Sums of squares for the gap of a 5-state chain with a matrix-product ground state

On an infinite chain with the states |0⟩, |1⟩, |2⟩, |3⟩, |4⟩, Ω has amplitudes ⋯A(s₁)A(s₂)⋯, where
A(0) = [[0,0,1], [−1,0,0], [0,−2,0]]
A(1) = [[0,1,0], [0,0,−2], [−1,0,0]]
A(2) = [[1,0,0], [0,−1,0], [0,0,1]]
A(3) = [[1,0,0], [0,−1,0], [0,0,−1]]
A(4) = [[2,0,0], [0,1,0], [0,0,−1]]
In H = Σhᵢ, each h = 3P₁ + 2P₂ + P₃ acts on 2 adjacent sites. The P's project on the spans of these orthogonal vectors (squared norms in brackets):
P₁: φ₁ = |12⟩ + |31⟩ (2); φ₂ = 3|13⟩ − |21⟩ + 2|41⟩ (14); φ₃ = 4|00⟩ + |12⟩ + 2|14⟩ + 4|21⟩ − |31⟩ + 2|41⟩ (42); φ₄ = 12|00⟩ − 4|12⟩ − 9|13⟩ + 34|14⟩ − 27|21⟩ + 4|31⟩ (2142)
P₂: φ₅ = |22⟩ − |33⟩ (2); φ₆ = |23⟩ − |32⟩ (2); φ₇ = |24⟩ − |42⟩ (2); φ₈ = |34⟩ − |43⟩ (2); φ₉ = |22⟩ − |23⟩ + |24⟩ − |32⟩ + |33⟩ − |34⟩ + |42⟩ − |43⟩ (8); φ₁₀ = 4|01⟩ − |22⟩ + 3|23⟩ + 2|24⟩ + 3|32⟩ − |33⟩ − 2|34⟩ + 2|42⟩ − 2|43⟩ (52); φ₁₁ = 2|01⟩ + 6|10⟩ − 2|22⟩ − 2|23⟩ + 3|24⟩ − 2|32⟩ − 2|33⟩ + 3|34⟩ + 3|42⟩ + 3|43⟩ − 2|44⟩ (96); φ₁₂ = 2|01⟩ + 6|10⟩ − 62|22⟩ − 38|23⟩ − 9|24⟩ − 38|32⟩ − 62|33⟩ − 33|34⟩ − 9|42⟩ − 33|43⟩ + 94|44⟩ (21792)
P₃: φ₁₃ = |03⟩ + |20⟩ (2); φ₁₄ = |02⟩ − 2|04⟩ − 3|30⟩ (14); φ₁₅ = 4|02⟩ − |03⟩ + 2|04⟩ + 4|11⟩ + |20⟩ + 2|40⟩ (42); φ₁₆ = 27|02⟩ − 4|03⟩ − 12|11⟩ + 4|20⟩ + 9|30⟩ − 34|40⟩ (2142)
Bound the bulk gap Δ.

All bounds are rounded outwards (lower ones down, upper ones up). The percentage after “at least” comes from the printed bounds, and is rounded down.

The entries of A(s₁)A(s₂) give the 2-site states that occur in Ω:
(1,1): −|01⟩ − |10⟩ + |22⟩ + |23⟩ + 2|24⟩ + |32⟩ + |33⟩ + 2|34⟩ + 2|42⟩ + 2|43⟩ + 4|44⟩
(1,2): −2|00⟩ − |12⟩ − |13⟩ + |14⟩ + |21⟩ + |31⟩ + 2|41⟩
(1,3): |02⟩ − |03⟩ − |04⟩ − 2|11⟩ + |20⟩ + |30⟩ + 2|40⟩
(2,1): −|02⟩ − |03⟩ − 2|04⟩ + 2|11⟩ + |20⟩ + |30⟩ − |40⟩
(2,2): −|01⟩ + 4|10⟩ + |22⟩ + |23⟩ − |24⟩ + |32⟩ + |33⟩ − |34⟩ − |42⟩ − |43⟩ + |44⟩
(2,3): −|00⟩ − 2|12⟩ + 2|13⟩ + 2|14⟩ + 2|21⟩ + 2|31⟩ − 2|41⟩
(3,1): 2|00⟩ − |12⟩ − |13⟩ − 2|14⟩ − |21⟩ + |31⟩ + |41⟩
(3,2): 2|02⟩ + 2|03⟩ − 2|04⟩ − |11⟩ − 2|20⟩ + 2|30⟩ + 2|40⟩
(3,3): 4|01⟩ − |10⟩ + |22⟩ − |23⟩ − |24⟩ − |32⟩ + |33⟩ + |34⟩ − |42⟩ + |43⟩ + |44⟩
They span 9 of 25 dimensions. Products of length 2 span all 3×3 matrices and 3 sites have exactly 9 zero-energy states. So on any longer stretch those differ only by their end indices, and Ω is the infinite chain's only one.

The transfer map E(X) = ΣA(s)XA(s)ᵀ is [[6,1,1], [1,3,4], [1,4,3]] on X₁₁,X₂₂,X₃₃ and [[0,−2,−1], [2,−1,2], [−1,−2,−2]] on X₁₂,X₂₃,X₃₁ (likewise transposed). From (x + 1)(x − 5)(x − 8)(x³ + 3x² + 9x − 1)² = 0 its top eigenvalue is λ = 8, with left eigenvector L = diag(1, 1, 1) and right R = diag(1, 1, 1). The next in modulus is 5, so the correlation length is 2.13.

Upper bound. Superpose, with phases zˣ = e^(ikx), the states in which site x has B in place of A, where B(0) = 3e₂₁, B(1) = 2e₃₁, B(2) = −2e₁₁, B(3) = −2e₁₁, B(4) = −4e₁₁ + e₂₂ in matrix units eᵢⱼ. A term of H feels only the copies with B under it, and each φ with N ≠ 0 contributes:
φ | N = ⟨φ|BA + zAB⟩ | weight × tr(N†LNR)/‖φ‖²
φ₁ | −2e₁₂ + 2e₃₁ | 12
φ₂ | −6e₁₂ − 4e₂₃ + 6e₃₁ | 132/7
φ₃ | (−14+2z)e₁₂ + 8e₂₃ + (10−8z)e₃₁ | 214/7 − (108/7) cos k
φ₄ | (46+34z)e₁₂ + 36e₂₃ + (110−24z)e₃₁ | 2874/119 − (1076/357) cos k
φ₇ | (1−z)e₂₂ | 2 − 2 cos k
φ₈ | (1−z)e₂₂ | 2 − 2 cos k
φ₁₀ | −8e₁₁ + 12e₂₂ | 8
φ₁₁ | (−16+6z)e₁₁ + (−2−8z)e₂₂ + 12e₃₃ | 21/2 − (10/3) cos k
φ₁₂ | (−16+6z)e₁₁ + (142+136z)e₂₂ + 12e₃₃ | 1629/454 + (2402/681) cos k
φ₁₃ | −2e₁₃ + (3−z)e₂₁ | 7 − 3 cos k
φ₁₄ | 6e₁₃ + (−9+3z)e₂₁ + 4ze₃₂ | 71/7 − (27/7) cos k
φ₁₅ | −10e₁₃ + (19+z)e₂₁ + (8−4z)e₃₂ | 271/21 − (13/21) cos k
φ₁₆ | 110e₁₃ + (103−47z)e₂₁ − 24e₃₂ | 607/51 − (4841/1071) cos k
The sum 153.62 − 34.245 cos k, over λ²tr(LR) = 192, is the energy per site: 0.6217 at k = 0. Less their component −2/3 along Ω, copies 0,1,2,3 sites apart overlap by 41/36, 175/288, 875/2304, 0.237, and the Fourier sum of all overlaps is the squared norm per site, 473/108. So Δ ≤ 0.142. The single mode Σₓe^(ikx)(Oₓ − ⟨O⟩)Ω with O = |4⟩⟨2| and k = 0 gives 0.897. Optimizing B on 1, 2, 3 sites (36, 180, 900 parameters, 8 s) gives Δ ≤ 0.128, 0.0986, 0.0938 at k = 0.

Lower bounds. Let εₘ be the least nonzero level of m consecutive terms with open ends. Terms more than 1 apart commute, so their products are ≥ 0, and ‖h‖ ≤ 3. Squaring the block and adding its translates, as Knabe did, then gives Δ ≥ (mεₘ − 3)/(m − 1), which no length below makes positive. More flexibly, a semidefinite program makes Σᵢⱼhᵢhⱼ/(m − |i − j|) − γΣhᵢ/m + Y⊗1 − 1⊗Y ≥ 0 on the block, where Y acts on the excited states of m − 1 terms, within each class of strings that they connect. Over all translates Y cancels and only distant products are missing, so H² ≥ γH and Δ ≥ γ.
m | largest matrix | εₘ ≥ | unknowns in Y | γ | seconds
2 | 47 | 0.1387 | 56 | fails (≈ −1.3) | 0.08
3 | 219 | 0.1431 | 2322 | fails (≈ −0.023) | 7

So Δ ≤ 0.0938, and none of these lower bounds is positive. The level ε₃ exceeds Δ by at least 52%. A ring of 6 sites has gap 0.0776 (uncertified).